Ground-space overlaps and the gap of a 4-state chain with a matrix-product ground state

On an infinite chain with the states |0⟩, |1⟩, |2⟩, |3⟩, Ω has amplitudes ⋯A(s₁)A(s₂)⋯, where
A(0) = [[0,1], [1,1]]
A(1) = [[0,1], [1,0]]
A(2) = [[1,0], [0,0]]
A(3) = [[0,1], [0,0]]
In H = Σhᵢ, each h projects 2 adjacent sites on the kernel of their density matrix in Ω. Bound the bulk gap Δ.

All bounds are rounded outwards (lower ones down, upper ones up). Percentages come from the printed bounds.

The entries of A(s₁)A(s₂) give the 2-site states that occur in Ω:
(1,1): |00⟩ + |01⟩ + |10⟩ + |11⟩ + |22⟩ + |30⟩ + |31⟩
(1,2): |00⟩ + |10⟩ + |20⟩ + |21⟩ + |23⟩ + |30⟩
(2,1): |00⟩ + |01⟩ + |02⟩ + |12⟩
(2,2): 2|00⟩ + |01⟩ + |03⟩ + |10⟩ + |11⟩ + |13⟩
They span 4 of 16 dimensions. Products of length 1 span all 2×2 matrices and 2 sites have exactly 4 zero-energy states. So on any longer stretch those differ only by their end indices, and Ω is the infinite chain's only one.

Lower bounds. Let εₘ be the least nonzero level of m consecutive terms with open ends. Terms more than 1 apart commute, so their products are ≥ 0, and ‖h‖ ≤ 1. Squaring the block and adding its translates, as Knabe did, then gives Δ ≥ (mεₘ − 1)/(m − 1), which no length below makes positive. A semidefinite program also finds a γ for which H² − γH splits into positive m-term pieces and positive distant products, so Δ ≥ γ.
m | largest matrix | εₘ ≥ | unknowns in the program | γ | seconds
2 | 62 | 0.3454 | 57 | none | 0.06
3 | 254 | 0.2231 | 1713 | 0.0887 | 4
4 | 1022 | 0.1716 | – | not run | 1

The transfer map E(X) = ΣA(s)XA(s)ᵀ is [[1,0,0,3], [0,0,2,1], [0,2,0,1], [2,1,1,1]] on X₁₁,X₁₂,X₂₁,X₂₂. From (x + 2)(x − 4)(x² − 3) = 0 its top eigenvalue is λ = 4, with left eigenvector L = [[4,3], [3,6]] and right R = [[2,1], [1,2]]. The next in modulus is −2, so the correlation length is 1.44.

Inner products of n-site ground states are entries of Eⁿ:
E²: [[7,3,3,6], [2,5,1,3], [2,1,5,3], [4,3,3,9]]
E³: [[19,12,12,33], [8,5,13,15], [8,13,5,15], [22,15,15,27]]
E⁴: [[85,57,57,114], [38,41,25,57], [38,25,41,57], [76,57,57,123]]
E⁵: [[313,228,228,483], [152,107,139,237], [152,139,107,237], [322,237,237,465]]
They fix δ = ‖G_XY G_YZ − G_XYZ‖, where G projects on the zero-energy states of adjacent stretches X, Y, Z. Following Fannes, Nachtergaele and Werner, cover the chain by blocks XY of m terms, s = |X| = |Z| sites apart. Each is at least εₘ(1 − G), and those projectors add up to an operator with gap at least 1 − 2δ. Averaging over the s placements gives Δ ≥ (s/m)εₘ(1 − 2δ):
2+1+2 sites: δ ≤ 0.695, no bound
2+2+2 sites: δ ≤ 0.399, Δ ≥ (2/3)·0.2231·0.202 ≥ 0.0300
3+2+3 sites: δ ≤ 0.337, Δ ≥ (3/4)·0.1716·0.326 ≥ 0.0419
Nachtergaele's martingale method instead sorts an excitation by the leftmost site Z at which it leaves the ground space. If YZ has n sites and m terms, X is infinite and δ√n < 1, then Δ ≥ εₘ(1 − δ√n)²/m:
∞+2+1 sites: δ ≤ 0.326, δ√3 ≤ 0.565, Δ ≥ 0.3454·0.435²/2 ≥ 0.0326
∞+3+1 sites: δ ≤ 0.208, δ√4 ≤ 0.416, Δ ≥ 0.2231·0.584²/3 ≥ 0.0253
∞+4+1 sites: δ ≤ 0.0948, δ√5 ≤ 0.212, Δ ≥ 0.1716·0.788²/4 ≥ 0.0266

One site has density matrix [[62,38,13,17], [38,26,10,11], [13,10,8,4], [17,11,4,8]]/104. A single mode Σₓe^(ikx)(Oₓ − ⟨O⟩)Ω is orthogonal to Ω, so Δ is at most its energy f/S, where f and S are the Fourier sums over all x of ⟨O₀†HOₓ⟩ and of the connected Cₓ = ⟨O₀†Oₓ⟩. Cₓ and S come from unrounded values. The 9 best distinct bounds from the |s⟩⟨t|, with k the best multiple of π/2 or π/3 for each O:
O | ⟨O⟩ | C₀, C₁, C₂ | f | k | S | Δ ≤
|0⟩⟨1| | 19/52 | 315/2704, −59/5408, 0.0101 | 0.1476 + (45/53768) cos k | π | 467/2704 | 0.850
|0⟩⟨2| | 1/8 | 51/832, −7/832, 19/1664 | 0.06082 − 0.003032 cos k | π | 0.1179 | 0.542
|0⟩⟨3| | 17/104 | 0.0502, −55/10816, 59/21632 | 0.0588 + 0.00485 cos k | π | 55/832 | 0.817
|2⟩⟨0| | 1/8 | 483/832, −7/832, 19/1664 | 0.599 + 0.0157 cos k | π | 0.637 | 0.916
|2⟩⟨1| | 5/52 | 651/2704, −11/5408, 47/21632 | 0.245 + (23/1144) cos k | π | 687/2704 | 0.886
|2⟩⟨2| | 1/13 | 12/169, 9/676, −3/2704 | 89/1222 + 0.03344 cos k | 2π/3 | 258/4069 | 0.885
|3⟩⟨0| | 17/104 | 0.569, −55/10816, 59/21632 | 0.728 + 0.288 cos k | π | 487/832 | 0.752
|3⟩⟨1| | 11/104 | 0.239, −43/10816, 9/10816 | 0.3200 + 0.1017 cos k | π | 0.2495 | 0.875
|3⟩⟨3| | 1/13 | 12/169, −1/169, 5/1352 | 111/1222 + 0.00887 cos k | π | 16/169 | 0.866
Optimizing a plane wave of one tensor that replaces the A's on 1, 2, 3, 4 sites (12, 48, 192, 768 parameters, 3 s) gives Δ ≤ 0.159, 0.155, 0.154, 0.153 at k = π.

So 0.0887 ≤ Δ ≤ 0.153, a width of 42% of the upper bound. Overlapping blocks reach 27% of the upper bound, and the martingale method 21%.